Ground-state phase diagram of the hard-core lattice gas on the chain

The infinite chain has a site at every integer x, and R is the distance between two sites. Each site has an occupation n = 0 or 1, and H = Σ V nᵢnⱼ − Σ μ nᵢ, counting each pair once, with couplings labelled by symmetry class. No two particles may form a pair of class 1, 2, 3, 4, 5 or 6.

class | R² | example | pairs per site
1 | 1 | 0 to 1 | 1
2 | 4 | 0 to 2 | 1
3 | 9 | 0 to 3 | 1
4 | 16 | −3 to 1 | 1
5 | 25 | −4 to 1 | 1
6 | 36 | −4 to 2 | 1
7 | 49 | −5 to 2 | 1
9 | 81 | −6 to 3 | 1

Bound the ground-state energy per site, E₀, for all real V₇, V₉ and μ.

With spatial averages θ = ⟨n⟩ and P = ⟨nᵢnⱼ⟩, the energy per site is E = −μθ + V₇P₇ + V₉P₉. An inequality that holds in every state of a small cluster can be averaged over all the cluster's symmetry images. That makes it a linear constraint on these moments in any configuration, periodic or not. Below, a, b, c, … are the values on a cluster's sites, in order, and brackets give the classes of their pairs.

On the straight row a at −6, b at 1, c at 3 [bc excluded; ab in class 7; ac in 9], the integer N = b+c−a has ⟨N⟩ = θ and ⟨N²⟩ = 3θ − 2P₇ − 2P₉, so N(N−1) ≥ 0 gives L₁ = θ − P₇ − P₉ ≥ 0.
On the straight row a at −4, b at −3, c at −2, d at −1, e at 0, f at 1, g at 2, k at 3, l at 4, m at 5, add these lines, whose means follow the arrows:
  −(b + c + d + e + f + g + k + l) → −8θ
  bl → P₇
  −am → −P₉
Over 17 allowed states the least sum is −1, so L₂ = 1 − 8θ + P₇ − P₉ ≥ 0.

These, with the obvious P₇ ≥ 0 and P₉ ≥ 0, enclose a polytope with 4 vertices. As E is linear, its least value at a vertex bounds E₀ from below.

vertex | k with Lₖ = 0 | θ | P₇ | P₉ | E
I | 1 | 0 | 0 | 0 | 0
II | 1, 2 | 1/7 | 1/7 | 0 | (V₇ − μ)/7
III | 2 | 1/8 | 0 | 0 | −μ/8
IV | 1, 2 | 1/9 | 0 | 1/9 | (V₉ − μ)/9

Periodic structures realize these:
I: the empty lattice.
II: particles only where x ≡ 0 mod 7 (7-site cell).
III: particles only where x ≡ 0 mod 8 (8-site cell).
IV: particles only where x ≡ 0 mod 9 (9-site cell).

As all 4 are realized, the bound is always exact. A realized vertex is a ground state wherever no adjacent vertex (in brackets) is lower:
I: V₇ ≥ μ (II), μ ≤ 0 (III), V₉ ≥ μ (IV).
II: μ ≥ V₇ (I), μ ≥ 8V₇ (III), 7V₉ + 2μ ≥ 9V₇ (IV).
III: μ ≥ 0 (I), 8V₇ ≥ μ (II), 8V₉ + μ ≥ 0 (IV).
IV: μ ≥ V₉ (I), 9V₇ ≥ 7V₉ + 2μ (II), 8V₉ + μ ≤ 0 (III).

The last table starts from the box in which each moment has its own range, and admits the Lₖ by cluster size. It counts the region's vertices and those that a structure realizes. The searches whose results were kept took 0.1 s, with candidate clusters and inequalities already listed.

inequalities | vertices | realized | relative volume
none | 8 | 1 | 3020
up to 3 sites | 4 | 1 | 504
up to 10 sites | 4 | 4 | 1.00